# A lower bound on the energy of every unrestricted Hartree–Fock determinant with a given spin projection: 6 electrons in 5 orbitals of ethanethiol

Ethanethiol (C₂H₆S, SMILES CCS, with its heavy atoms numbered from the left). Bond lengths in Å: C2–S 1.83; S–H9 1.33. We keep 6 electrons in 5 localized RHF/def2-SVP orbitals, and freeze the other 28. Filled in the mean field: 1 = sp(S), 2 = σ(S–H9), 3 = σ(C2–S). Empty: 4 = σ*(C2–S), 5 = σ*(S–H9). Only the repulsion integrals that round to at least 20 millihartree in size are kept, and the mean field of the others is included in h.

H = Σ h_pq E_pq + ½ Σ (pq|rs) (E_pq E_rs − δ_qr E_ps), where E_pq = a†_p↑ a_q↑ + a†_p↓ a_q↓. It is defined by these rounded integrals, in units of 5 millihartree, with h_pq = h_qp and (pq|rs) = (qp|rs) = (rs|pq). Any others are zero.
h11 = −528, h22 = −550, h33 = −539, h44 = −385, h55 = −398, h12 = −40, h13 = −39, h14 = 20, h15 = −22, h23 = −25, h24 = 11, h25 = −44, h34 = 51, h35 = −11, h45 = −12
(11|11) = 115, (11|22) = 73, (11|33) = 73, (11|44) = 73, (11|55) = 77, (22|22) = 128, (22|33) = 71, (22|44) = 67, (22|55) = 109, (33|33) = 121, (33|44) = 104, (33|55) = 69, (44|44) = 101, (44|55) = 66, (55|55) = 105
(12|12) = 4, (13|13) = 4, (14|14) = 8, (15|15) = 9, (25|25) = 26, (34|34) = 26
(11|14) = 4, (11|15) = −5, (11|25) = 17, (11|34) = −18, (11|45) = 5, (22|12) = 6, (22|15) = 13, (22|25) = −9, (22|34) = −13, (22|35) = 5, (33|13) = 7, (33|14) = −12, (33|23) = 4, (33|24) = −6, (33|25) = 12, (33|34) = 6, (44|14) = −8, (44|24) = −4, (44|25) = 11, (44|34) = 11, (55|15) = 8, (55|25) = −10, (55|34) = −13
(12|15) = 5, (13|14) = −5, (14|15) = 4, (25|34) = −5

Proved bounds are rounded outwards, and the gaps between them come from the printed numbers. Means, estimates and other approximate numbers below are rounded one at a time, so a list of them can miss its exact total in the last digit, and one that shows as zero may just be small.

Let E be the lowest energy of any single determinant with three up and three down electrons, whose orbitals are real combinations of these and may differ between the spins. A self-consistent field calculation finds only a stationary point. The aim is to prove how far below it the global minimum can be.

## The energy as a quadratic polynomial

A determinant is described by a density matrix γ for each spin, which is symmetric, has γ² = γ, and has the number of electrons as its trace. The mean-field determinant |22200⟩ has the energy −2018. If δ↑ and δ↓ are the changes in γ from it, and δ is their sum, the energy changes by exactly
Σ_σ tr F_σ δ_σ + ½ Σ (pq|rs) δ_pq δ_rs − ½ Σ_σ Σ (pr|qs) δ_σpq δ_σrs.
Its Fock matrix F_σpq = h_pq + Σ (pq|rs)(γ↑ + γ↓)_rs − Σ (pr|qs) γ_σrs is
for both spins: F11 = −129, F22 = −138, F33 = −134, F44 = 69, F55 = 77, F12 = −34, F13 = −32, F15 = −1, F23 = −21, F24 = −1, F35 = −1, F45 = −6
The exchange term makes this polynomial non-convex. But we may add Σ_σ tr Λ_σ (γ_σ² − γ_σ) for any symmetric matrices Λ, as that is zero for every determinant. It adds tr Λ δ² to the quadratic part. If that makes it positive definite, completing the square gives a lower bound. We settle for the first such bound that comes within 2 millihartree of our upper bound, if one does.

## The natural multipliers

To cancel the linear terms among the filled orbitals and among the empty ones, take Λ = γ (μ − F) γ + (1 − γ)(F − μ)(1 − γ), where μ is free because the trace of δ_σ is zero. That leaves only the elements of F between filled and empty orbitals, which vanish at a stationary point. Choose μ to make the quadratic part as positive as possible:
for both spins, μ = −23: Λ11 = 106, Λ22 = 115, Λ33 = 111, Λ44 = 92, Λ55 = 100, Λ12 = 34, Λ13 = 32, Λ23 = 21, Λ45 = −6

Two kinds of change are most likely to make the quadratic part negative, because they move the two spins oppositely and so cost no Coulomb energy. Let Δ = F_aa − F_ii, averaged over the spins that move. Rotating a filled orbital i towards an empty one a, with δ↑_ia = −δ↓_ia = x, gives 2x² (Δ − (ii|aa) − (ia|ia)). Moving occupation, with δ↑_aa = −δ↑_ii = −δ↓_aa = δ↓_ii = x, gives 2x² (Δ − ½ (ii|ii) − ½ (aa|aa) + (ia|ia)).

| i → a | Δ | bracket for rotating | bracket for moving occupation |
| --- | --- | --- | --- |
| 1 → 4 | 198 | 117 | 98 |
| 1 → 5 | 206 | 120 | 105 |
| 2 → 4 | 207 | 140 | 92.5 |
| 2 → 5 | 215 | 80 | 124.5 |
| 3 → 4 | 203 | 73 | 118 |
| 3 → 5 | 211 | 142 | 98 |

An exact Cholesky factorization shows that the quadratic part is positive definite on traceless δ↑ and δ↓. Its lowest eigenvalue, for tr δ↑² + tr δ↓² = 1, is about 19. Completing the square on the linear terms that remain puts the polynomial's minimum at most 0.04 below −2018, so E ≥ −2018.04.

Going downhill numerically from 40 random starts gets only about 0.037 below the mean field, so we keep the mean-field determinant.

## What correlation adds

Let E′ be the lowest energy of any state of 6 electrons.

H is small enough to diagonalize numerically, so we use the ground state and its energy to choose a short trial state, allowing up to six configurations and 20 determinants in all. For an upper bound, mix these configurations, where |2↑↑↓↓⟩ means a†_1↑ a†_1↓ a†_2↑ a†_3↑ a†_4↓ a†_5↓ acting on the vacuum, and so on:
φ1 = |22200⟩
φ2 = |22020⟩
φ3 = |20202⟩
φ4 = |02202⟩
φ5 = |2↑↑↓↓⟩ − |2↑↓↑↓⟩ − |2↓↑↓↑⟩ + |2↓↓↑↑⟩
φ6 = |02220⟩
The determinant |22200⟩ has the energy −2·528 − 2·550 − 2·539 + 115 + 128 + 121 + 4·73 + 4·73 + 4·71 − 2·4 − 2·4 = −2018. By the Slater–Condon rules, the lower triangle of ⟨φi|H + 2018|φj⟩ is
φ1: 0
φ2: 26, 264
φ3: 26, 0, 279
φ4: 9, 0, 4, 342
φ5: −20, −20, −20, 0, 1240
φ6: 8, 4, 0, 0, 0, 336
Take ψ′ = 50 φ1 − 5 φ2 − 5 φ3 − φ4 + φ5 − φ6. Then ⟨ψ′|H + 2018|ψ′⟩ = −13727 and ⟨ψ′|ψ′⟩ = 2556, so E′ ≤ −2018 − 13727/2556 ≤ −2023.37.

So no such determinant comes within 5.33 of the true energy.

## Result

So −2018.04 ≤ E ≤ −2018.00 is proved for this Hamiltonian. No such determinant is more than 0.04 below the mean-field one.

# The same method for 6 electrons in 5 orbitals of ethanethiol with its C2–S bond stretched to 2.95 Å

Ethanethiol (C₂H₆S, SMILES CCS, with its heavy atoms numbered from the left), with its C2–S bond stretched from 1.83 to 2.95 Å. Bond lengths in Å: S–H9 1.33. We keep 6 electrons in 5 localized RHF/def2-SVP orbitals, and freeze the other 28. Filled in the mean field: 1 = s(S), 2 = σ(S–H9), 3 = σ(C2–S). Empty: 4 = σ*(C2–S), 5 = σ*(S–H9). Only the repulsion integrals that round to at least 10 millihartree in size are kept, and the mean field of the others is included in h.

H = Σ h_pq E_pq + ½ Σ (pq|rs) (E_pq E_rs − δ_qr E_ps), where E_pq = a†_p↑ a_q↑ + a†_p↓ a_q↓. It is defined by these rounded integrals, in units of 5 millihartree, with h_pq = h_qp and (pq|rs) = (qp|rs) = (rs|pq). Any others are zero.
h11 = −522, h22 = −524, h33 = −399, h44 = −308, h55 = −374, h12 = −48, h13 = −20, h14 = 8, h15 = −16, h23 = −13, h25 = −37, h34 = 81, h35 = −7, h45 = −2
(11|11) = 112, (11|22) = 72, (11|33) = 71, (11|44) = 56, (11|55) = 77, (22|22) = 127, (22|33) = 63, (22|44) = 50, (22|55) = 109, (33|33) = 76, (33|44) = 72, (33|55) = 62, (44|44) = 89, (44|55) = 49, (55|55) = 105
(12|12) = 4, (13|13) = 10, (14|14) = 6, (15|15) = 10, (23|23) = 3, (24|24) = 2, (25|25) = 26, (34|34) = 26, (35|35) = 3, (45|45) = 2
(11|13) = −2, (11|14) = 2, (11|15) = −7, (11|24) = 2, (11|25) = 17, (11|34) = −24, (11|45) = 2, (22|12) = 7, (22|15) = 14, (22|23) = 2, (22|25) = −9, (22|34) = −19, (22|35) = 2, (33|12) = 2, (33|13) = 6, (33|14) = −5, (33|23) = 2, (33|24) = −2, (33|25) = 9, (33|34) = −4, (33|35) = 2, (44|13) = 4, (44|14) = −4, (44|24) = −2, (44|25) = 7, (44|34) = 16, (55|12) = 3, (55|15) = 9, (55|25) = −10, (55|34) = −18
(12|15) = 5, (12|25) = 3, (12|34) = −2, (13|14) = −8, (13|15) = −2, (13|23) = 2, (13|24) = −2, (13|35) = 2, (13|45) = −2, (14|15) = 2, (14|23) = −2, (14|24) = 2, (15|25) = −3, (23|24) = −2, (23|35) = 2, (23|45) = −2, (24|35) = −2, (25|34) = −5, (35|45) = −2

Let E be the lowest energy of any single determinant with three up and three down electrons, whose orbitals are real combinations of these and may differ between the spins.

## The energy as a quadratic polynomial

The mean-field determinant |22200⟩ has the energy −1785.
Its Fock matrix F_σpq = h_pq + Σ (pq|rs)(γ↑ + γ↓)_rs − Σ (pr|qs) γ_σrs is
for both spins: F11 = −138, F22 = −134, F33 = −68, F44 = 14, F55 = 83, F12 = −39, F13 = −16, F23 = −9, F25 = −1, F34 = 1, F35 = 1

## The natural multipliers

Choose μ to make the quadratic part as positive as possible:
for both spins, μ = −49: Λ11 = 89, Λ22 = 85, Λ33 = 19, Λ44 = 63, Λ55 = 132, Λ12 = 39, Λ13 = 16, Λ23 = 9

| i → a | Δ | bracket for rotating | bracket for moving occupation |
| --- | --- | --- | --- |
| 1 → 4 | 152 | 90 | 57.5 |
| 1 → 5 | 221 | 134 | 122.5 |
| 2 → 4 | 148 | 96 | 42 |
| 2 → 5 | 217 | 82 | 127 |
| 3 → 4 | 82 | −16 | 25.5 |
| 3 → 5 | 151 | 86 | 63.5 |

Here the quadratic part isn't positive. Its lowest eigenvalue, for tr δ↑² + tr δ↓² = 1, is about −14. For example, with the nonzero elements
δ↑34 = 1, δ↓34 = −1
it is −32. Either there is a lower determinant, or these multipliers are too weak to show that there isn't.

## A lower determinant

Going downhill numerically from 40 random starts, and keeping the lowest result, leads to these orbitals, as unnormalized combinations of orbitals 1 to 5:
for spin up: (1, 0, 0, −0.06, 0), (0, 1, 0, −0.02, −0.01) and (0, 0, 1, 0.47, 0)
for spin down: (1, 0, 0, 0.03, 0), (0, 1, 0, 0.02, 0.03) and (0, 0, 1, −0.39, −0.01)
Its occupations are about (2.00, 2.00, 1.69, 0.32, 0.00), and its mean of S² is about 0.53. Evaluating its energy exactly gives E ≤ −1787.76, which is about 2.76 below the mean field.

Its Fock matrix, which the working uses unrounded, has these elements, apart from any that round to zero:
for spin up: F11 = −137.1, F22 = −138.7, F33 = −56.8, F44 = −2.7, F55 = 78.3, F12 = −37.8, F13 = −16.1, F14 = 2.5, F15 = 1, F23 = −9.4, F24 = 1.3, F25 = 2.2, F34 = −31.4, F35 = 0.5
for spin down: F11 = −149.8, F22 = −140.9, F33 = −65, F44 = 24.3, F55 = 76.1, F12 = −41.6, F13 = −16.4, F15 = −0.8, F23 = −9.8, F24 = −0.8, F25 = −6.2, F34 = 40.1, F35 = 1.5, F45 = −0.6

With the same rule for Λ about this determinant, the best choice is μ = −22 for spin up and μ = −40 for spin down.

The quadratic part's lowest eigenvalue is then about −4.7, which isn't enough.

## Using the limits on the occupations

So far nothing says directly that each occupation lies between 0 and 1. The term (pp|pp) δ↑_pp δ↓_pp can then be negative even for a filled or an empty orbital, by taking one spin's occupation outside that range. But γ↑_pp γ↓_pp and (1 − γ↑_pp)(1 − γ↓_pp) are nonnegative, so we may subtract multiples of them, which cancels part of that term. Tuning for the most positive quadratic part, with a penalty on large multiples, and then rounding, subtract
102 γ↑44 γ↓44

With the same rule for Λ about this determinant, the best choice is μ = −31 for spin up and μ = −34 for spin down.

The quadratic part's lowest eigenvalue is then about −2.7, which isn't enough.

## Tuning all the multipliers

Large enough multipliers always make the quadratic part positive, but they leave a linear term, and completing the square then costs something. Tuning all the multipliers numerically for the best bound, with a safety margin so that the quadratic part stays positive when they are rounded, gives
for spin up: Λ11 = 110.4, Λ22 = 107.9, Λ33 = 50.8, Λ44 = 59.9, Λ55 = 109.2, Λ12 = 39.7, Λ13 = 15.3, Λ14 = 0.4, Λ15 = −0.4, Λ23 = 8.9, Λ24 = 0.1, Λ34 = 7.7, Λ45 = −0.1
for spin down: Λ11 = 111.5, Λ22 = 108.5, Λ33 = 50.6, Λ44 = 57.3, Λ55 = 108.6, Λ12 = 39.6, Λ13 = 15.1, Λ14 = −1.3, Λ15 = 1.1, Λ23 = 8.8, Λ24 = −1.3, Λ25 = −0.2, Λ34 = 6.8, Λ35 = 0.3, Λ45 = −0.2
and, in place of any earlier ones, the nonnegative products to subtract are 168.2(1 − γ↑11)(1 − γ↓11) + 21.3(1 − γ↑22)(1 − γ↓22).

An exact Cholesky factorization shows that the quadratic part is positive definite on traceless δ↑ and δ↓. Its lowest eigenvalue, for tr δ↑² + tr δ↓² = 1, is about 0.36. Completing the square on the linear terms that remain puts the polynomial's minimum at most 3.1 below −1787.76, so E ≥ −1790.86.

That leaves room for a lower determinant, so we try 260 more random starts, but they do no better than the first 40.

## What correlation adds

Let E′ be the lowest energy of any state of 6 electrons.

H is small enough to diagonalize numerically, so we use the ground state and its energy to choose a short trial state, allowing up to six configurations and 20 determinants in all. For an upper bound, mix these configurations, where |22↑↓0⟩ means a†_1↑ a†_1↓ a†_2↑ a†_2↓ a†_3↑ a†_4↓ acting on the vacuum, and so on:
φ1 = |22200⟩
φ2 = |22020⟩
φ3 = |20202⟩
φ4 = |22↑↓0⟩ − |22↓↑0⟩
φ5 = |2↑↓↑↓⟩ − |2↑↓↓↑⟩ − |2↓↑↑↓⟩ + |2↓↑↓↑⟩
φ6 = |↑↓202⟩ − |↓↑202⟩
The determinant |22200⟩ has the energy −2·522 − 2·524 − 2·399 + 112 + 127 + 76 + 4·72 + 4·71 + 4·63 − 2·4 − 2·10 − 2·3 = −1785. By the Slater–Condon rules, the lower triangle of ⟨φi|H + 1785|φj⟩ is
φ1: 0
φ2: 26, 93
φ3: 26, 0, 282
φ4: 2, 42, 0, 124
φ5: 14, 2, 2, 10, 606
φ6: 6, 0, −74, 0, 8, 566
Take ψ′ = 50 φ1 − 14 φ2 − 5 φ3 + 3 φ4 − φ5 − φ6. Then ⟨ψ′|H + 1785|ψ′⟩ = −27470 and ⟨ψ′|ψ′⟩ = 2745, so E′ ≤ −1785 − 27470/2745 ≤ −1795.00.

So no such determinant comes within 4.14 of the true energy.

## Result

So −1790.86 ≤ E ≤ −1787.76 is proved for this Hamiltonian. No such determinant is more than 3.10 below the one that was found.

# The same method for 6 electrons in 5 orbitals of ethanethiol with its C2–S bond stretched to 4.25 Å

Ethanethiol (C₂H₆S, SMILES CCS, with its heavy atoms numbered from the left), with its C2–S bond stretched from 1.83 to 4.25 Å. Bond lengths in Å: S–H9 1.33. We keep 6 electrons in 5 localized RHF/def2-SVP orbitals, and freeze the other 28. Filled in the mean field: 1 = s(S), 2 = σ(S–H9), 3 = σ(C2–S). Empty: 4 = σ*(C2–S), 5 = σ*(S–H9). Only the repulsion integrals that round to at least 10 millihartree in size are kept, and the mean field of the others is included in h.

H = Σ h_pq E_pq + ½ Σ (pq|rs) (E_pq E_rs − δ_qr E_ps), where E_pq = a†_p↑ a_q↑ + a†_p↓ a_q↓. It is defined by these rounded integrals, in units of 5 millihartree, with h_pq = h_qp and (pq|rs) = (qp|rs) = (rs|pq). Any others are zero.
h11 = −512, h22 = −513, h33 = −361, h44 = −253, h55 = −364, h12 = −49, h13 = −7, h14 = 3, h15 = −19, h23 = −3, h25 = −36, h34 = 102, h45 = 1
(11|11) = 110, (11|22) = 72, (11|33) = 70, (11|44) = 45, (11|55) = 77, (22|22) = 127, (22|33) = 61, (22|44) = 40, (22|55) = 109, (33|33) = 65, (33|44) = 58, (33|55) = 60, (44|44) = 84, (44|55) = 39, (55|55) = 105
(12|12) = 4, (13|13) = 12, (14|14) = 5, (15|15) = 10, (23|23) = 3, (25|25) = 26, (34|34) = 28, (35|35) = 3
(11|15) = −7, (11|25) = 17, (11|34) = −28, (22|12) = 7, (22|15) = 14, (22|25) = −9, (22|34) = −23, (33|12) = 3, (33|13) = 2, (33|14) = −2, (33|15) = 2, (33|25) = 9, (33|34) = −9, (44|13) = 2, (44|14) = −2, (44|25) = 5, (44|34) = 20, (55|12) = 3, (55|15) = 9, (55|25) = −10, (55|34) = −22
(12|15) = 5, (12|25) = 3, (12|34) = −2, (13|14) = −8, (13|23) = 3, (13|24) = −2, (13|35) = 2, (13|45) = −2, (14|23) = −2, (14|35) = −2, (15|25) = −3, (23|24) = −2, (23|35) = 3, (23|45) = −2, (24|35) = −2, (25|34) = −6, (35|45) = −2

Let E be the lowest energy of any single determinant with three up and three down electrons, whose orbitals are real combinations of these and may differ between the spins.

## The energy as a quadratic polynomial

The mean-field determinant |22200⟩ has the energy −1696.
Its Fock matrix F_σpq = h_pq + Σ (pq|rs)(γ↑ + γ↓)_rs − Σ (pr|qs) γ_σrs is
for both spins: F11 = −134, F22 = −127, F33 = −49, F44 = 0, F55 = 89, F12 = −39, F13 = −5, F14 = −1, F15 = 1, F23 = −3, F25 = −1, F34 = 1, F45 = 1

## The natural multipliers

Choose μ to make the quadratic part as positive as possible:
for both spins, μ = −46: Λ11 = 88, Λ22 = 81, Λ33 = 3, Λ44 = 46, Λ55 = 135, Λ12 = 39, Λ13 = 5, Λ23 = 3, Λ45 = 1

| i → a | Δ | bracket for rotating | bracket for moving occupation |
| --- | --- | --- | --- |
| 1 → 4 | 134 | 84 | 42 |
| 1 → 5 | 223 | 136 | 125.5 |
| 2 → 4 | 127 | 87 | 21.5 |
| 2 → 5 | 216 | 81 | 126 |
| 3 → 4 | 49 | −37 | 2.5 |
| 3 → 5 | 138 | 75 | 56 |

Here the quadratic part isn't positive. Its lowest eigenvalue, for tr δ↑² + tr δ↓² = 1, is about −27. For example, with the nonzero elements
δ↑34 = 1, δ↓34 = −1
it is −74. Either there is a lower determinant, or these multipliers are too weak to show that there isn't.

## A lower determinant

Going downhill numerically from 40 random starts, and keeping the lowest result, leads to these orbitals, as unnormalized combinations of orbitals 1 to 5:
for spin up: (1, 0, 0, −0.01, −0.02), (0, 1, 0, −0.03, 0) and (0, 0, 1, 0.94, −0.01)
for spin down: (1, 0, 0, 0.01, 0), (0, 1, 0, 0.01, 0.04) and (0, 0, 1, −0.5, 0)
Its occupations are about (2.00, 2.00, 1.33, 0.67, 0.00), and its mean of S² is about 0.88. Evaluating its energy exactly gives E ≤ −1707.81, which is about 11.81 below the mean field.

Its Fock matrix, which the working uses unrounded, has these elements, apart from any that round to zero:
for spin up: F11 = −143.6, F22 = −143.4, F33 = −28.4, F44 = −24.5, F55 = 73.1, F12 = −37.5, F13 = −3.5, F14 = −0.7, F15 = 3.7, F23 = −4.2, F24 = 0.9, F25 = 0.7, F34 = −31.1, F45 = 1.2
for spin down: F11 = −160, F22 = −147, F33 = −54.9, F44 = 26.6, F55 = 69.1, F12 = −43, F13 = −5.1, F14 = −0.2, F15 = −2.2, F23 = −2.9, F24 = −0.3, F25 = −9.1, F34 = 54.2, F35 = 0.2, F45 = 0.9

With the same rule for Λ about this determinant, the best choice is μ = −30 for spin up and μ = −45 for spin down.

The quadratic part's lowest eigenvalue is then about −6.2, which isn't enough.

## Using the limits on the occupations

Tuning for the most positive quadratic part, with a penalty on large multiples, and then rounding, subtract
32(1 − γ↑33)(1 − γ↓33) + 114 γ↑44 γ↓44

With the same rule for Λ about this determinant, the best choice is μ = −34 for spin up and μ = −40 for spin down.

The quadratic part's lowest eigenvalue is then about −2.5, which isn't enough.

## Tuning all the multipliers

Tuning all the multipliers numerically for the best bound, with a safety margin so that the quadratic part stays positive when they are rounded, gives
for spin up: Λ11 = 110.6, Λ22 = 103.9, Λ33 = 31.6, Λ44 = 73.5, Λ55 = 112, Λ12 = 39.9, Λ13 = 4.9, Λ15 = −0.1, Λ23 = 3, Λ24 = 0.6, Λ25 = −0.8, Λ34 = 0.3, Λ35 = −0.2, Λ45 = 1
for spin down: Λ11 = 117.2, Λ22 = 109.8, Λ33 = 52.5, Λ44 = 48.5, Λ55 = 106.1, Λ12 = 39.7, Λ13 = 4.3, Λ14 = −0.9, Λ15 = 1.7, Λ23 = 2.6, Λ24 = −0.2, Λ25 = −0.1, Λ34 = 10.3, Λ35 = −0.2, Λ45 = 1.1
and, in place of any earlier ones, the nonnegative products to subtract are 162.4(1 − γ↑11)(1 − γ↓11) + 71.3(1 − γ↑22)(1 − γ↓22).

An exact Cholesky factorization shows that the quadratic part is positive definite on traceless δ↑ and δ↓. Its lowest eigenvalue, for tr δ↑² + tr δ↓² = 1, is about 0.36. Completing the square on the linear terms that remain puts the polynomial's minimum at most 6.42 below −1707.81, so E ≥ −1714.23.

That leaves room for a lower determinant, so we try 260 more random starts, but they do no better than the first 40.

## Result

So −1714.23 ≤ E ≤ −1707.81 is proved for this Hamiltonian. No such determinant is more than 6.42 below the one that was found.